A correlation in the hard-core lattice gas on the honeycomb lattice

The infinite honeycomb lattice has sites A and B in each cell (x,y). The bonds are A–B, A–B(−1,0), A–B(0,−1) and their translates, where a bare letter means cell 0. Each site holds n = 0 or 1 particles. The Boltzmann weight has a factor (1 − nᵢnⱼ) for each bond and 3^nᵢ for each site. Bound ⟨nᵢnⱼ⟩ on sites B and B(0,1), averaged over the lattice's symmetries, in any periodic Gibbs state.

Bounds are rounded outwards (lower ones down, upper ones up), and the gaps between them come from the printed numbers.

Averaging over lattice symmetries keeps a state Gibbs. In a Gibbs state any finite set of free sites has Boltzmann probabilities given its boundary (the Dobrushin–Lanford–Ruelle equations), but the boundary's distribution is unknown. So any quantity's average lies between its least and greatest conditional mean, and terms that average to zero by symmetry may be added to it first. The tables give these conditional means, with one boundary state for each distinct row of means, and in each ⟨X⟩ is the wanted average. Boundary states that break an exclusion, or leave the free sites no allowed state, cannot occur and are left out.

Let site 0 = A be free, with the boundary 1 = B, 2 = B(−1,0), 3 = B(0,−1). Take X = (n₁n₂ + n₁n₃ + n₂n₃)/3, Y = n₀ and V = (n₁ + n₂ + n₃)/3. By symmetry ⟨Y⟩ = ⟨V⟩.
boundary | odds 0:1 | X | Y | V | X + (4/7)(Y − V)
000 | 1:3 | 0 | 3/4 | 0 | 3/7
001 | 1:0 | 0 | 0 | 1/3 | −0.190
011 | 1:0 | 1/3 | 0 | 2/3 | −0.048
111 | 1:0 | 1 | 0 | 1 | 3/7
X is least at 000 and 001, so ⟨X⟩ ≥ 0. X + (4/7)(Y − V) is greatest at 000 and 111, so ⟨X⟩ ≤ 3/7.

Let sites 0 = B(−1,0) and 1 = A be free, with the boundary 2 = A(−1,0), 3 = A(−1,1), 4 = B, 5 = B(0,−1). Take X = (n₀n₄ + n₀n₅ + n₁n₂ + n₁n₃)/4, Y = (n₀ + n₁)/2 and V = (n₂ + n₃ + n₄ + n₅)/4. By symmetry ⟨Y⟩ = ⟨V⟩.
boundary | odds 00:01:10 | X | Y | V | X + (2/3)(Y − V)
0000 | 1:3:3 | 0 | 3/7 | 0 | 0.286
0001 | 1:0:3 | 3/16 | 3/8 | 1/4 | 0.271
0011 | 1:0:3 | 3/8 | 3/8 | 1/2 | 7/24
0101 | 1:0:0 | 0 | 0 | 1/2 | −0.333
0111 | 1:0:0 | 0 | 0 | 3/4 | −0.500
1111 | 1:0:0 | 0 | 0 | 1 | −0.667
X is least at 0000, 0101 and two other rows, so ⟨X⟩ ≥ 0. X + (2/3)(Y − V) is greatest at 0011, so ⟨X⟩ ≤ 7/24.

Using every such identity gives a linear program for the boundary states' probabilities. Each row below adds one set of free sites, which replaces any that it contains. Gaps are relative to |⟨nᵢnⱼ⟩|, which is 0.168 at the Monte Carlo estimate.
region added | unknowns | ⟨nᵢnⱼ⟩ ≥ | ⟨nᵢnⱼ⟩ ≤ | gap | time
each single site | 4 | 0.000 | 0.429 | 255% | <0.01 s
B(−1,0), A | 7 | 0.000 | 0.284 | 169% | <0.01 s
B(0,−1), A(1,−1), A | 20 | 0.073 | 0.284 | 126% | 0.02 s
A, B, A(1,0), A(0,1) | 16 | 0.091 | 0.284 | 115% | 0.01 s
B(0,−1), A(1,−1), A, B, A(1,0) | 56 | 0.108 | 0.264 | 93% | 0.05 s
B(0,−1), A(1,−1), B(1,−1), A, B, A(1,0) | 29 | 0.108 | 0.264 | 93% | 0.03 s
B(0,−1), A(1,−1), B(1,−1), A, B, A(1,0), A(0,1) | 72 | 0.122 | 0.227 | 63% | 0.08 s
B(1,−2), B(0,−1), A(1,−1), B(1,−1), A, B, A(1,0), A(0,1) | 76 | 0.123 | 0.213 | 54% | 0.08 s
B(0,−1), A(1,−1), B(1,−1), A, B, A(1,0), B(1,0), A(0,1), A(1,1) | 332 | 0.131 | 0.213 | 49% | 2 s
B(0,−1), A(1,−1), B(1,−1), A, B, A(1,0), B(1,0), A(0,1), B(0,1), A(1,1) | 152 | 0.131 | 0.213 | 49% | 0.4 s

In row 8, the range is [0.000, 0.269] from one region and its own symmetries alone, [0.101, 0.244] with identities between single sites and [0.118, 0.215] with those between pairs. The largest shifts, in total variation, that each neighbour alone can cause in a site's distribution sum to as much as 3×3/4 = 2.25, so Dobrushin's criterion does not apply. With the weight 3^(nᵢ) changed to w^(nᵢ), row 8 gives [0.092, 0.122] at w = 3/2, [0.105, 0.155] at w = 2, [0.140, 0.298] at w = 5 and [0.153, 0.367] at w = 8.